Building the Kantorovich potential of three electrons on 7 sites of a square lattice

A finite lattice model has three electrons, at most one per site. The sites are A (2,0), B (0,1), C (1,1), D (2,1), E (0,2), F (1,2), G (2,2):

      A
  B C D
  E F G

The Coulomb pair energy 60/r is rounded to w = 60, 42, 30, 27, 21 at squared distances r² = 1, 2, 4, 5, 8. The mean occupations are ρ = A 0.7, B 0.7, C 0.5, D 0.4, E 0.3, F 0.2, G 0.2. A plan is a mixture of configurations (lists of occupied sites) with these means, and V is the least mean repulsion of any plan. No quantum state with these occupations has less.

The pair energies are
   B  C  D  E  F  G
A 27 42 60 21 27 30
B    60 30 60 42 27
C       60 42 60 42
D          27 42 60
E             60 30
F                60

Given any potential u on the sites, call a configuration's repulsion minus its sum of u its net energy. If c is the lowest of the 35 net energies, averaging gives V ≥ c + Σ u_i ρ_i. Start from the Fermi–Amaldi potential, 2/3 of Σ_{j≠i} w_ij ρ_j, rounded: u = A 54, B 62, C 86, D 81, E 71, F 83, G 71. The lowest is AEG, with c = 81 − 54 − 71 − 71 = −115, so V ≥ −115 + 208.7 = 93.7.

If every lowest configuration has at most k electrons in a set S, but ρ(S) > k, raising u on S by δ gains δ(ρ(S) − k), until a fuller configuration ties. Each step scans many sets for an S with a large gain. It lists the configurations that are lowest, then one that ties with them soonest and its present net energy.
1. S = ABC has ρ = 1.9 but gets 1 from AEG. ACE has 2 there, at 105 − 54 − 86 − 71 = −106, so δ = 9. Now u = (63, 71, 95, 81, 71, 83, 71), c = −124, V ≥ 101.8.
2. S = ABCD has ρ = 2.3 but gets at most 2 from ACE, AEG. ABC has 3 there, at 129 − 63 − 71 − 95 = −100, so δ = 24. Now u = (87, 95, 119, 105, 71, 83, 71), c = −172, V ≥ 109.
3. S = DG has ρ = 0.6 but gets none from ABC, ACE. ABD has 1 there, at 117 − 87 − 95 − 105 = −170, so δ = 2. Now u = (87, 95, 119, 107, 71, 83, 73), c = −172, V ≥ 110.2.
4. S = FG has ρ = 0.4 but gets none from ABC, ABD, ACE. ABG has 1 there, at 84 − 87 − 95 − 73 = −171, so δ = 1. Now u = (87, 95, 119, 107, 71, 84, 74), c = −172, V ≥ 110.6.
5. S = CDG has ρ = 1.1 but gets 1 from ABC, ABD, ABG, ACE, BDF. BCD has 2 there, at 150 − 95 − 119 − 107 = −171, so δ = 1. Now u = (87, 95, 120, 108, 71, 84, 75), c = −173, V ≥ 110.7.

The lowest configurations can now be mixed into ρ, and such a plan attains the bound:
probability | configuration | repulsion | sum of u
0.3 | ACE | 42 + 21 + 42 = 105 | 278
0.2 | ABG | 27 + 30 + 27 = 84 | 257
0.2 | BDF | 30 + 42 + 42 = 114 | 287
0.1 | ABC | 27 + 42 + 60 = 129 | 302
0.1 | ABD | 27 + 60 + 30 = 117 | 290
0.1 | BCD | 60 + 30 + 60 = 150 | 323
Hence V = 0.3·105 + 0.2·84 + 0.2·114 + 0.1·129 + 0.1·117 + 0.1·150 = 110.7, which is 45.78 below the mean field, Σ_{i<j} w_ij ρ_i ρ_j = 156.48. Relative to that 45.78, the gap was 37% initially, 19% after step 1, 1.1% after step 3 and 0.22% after step 4.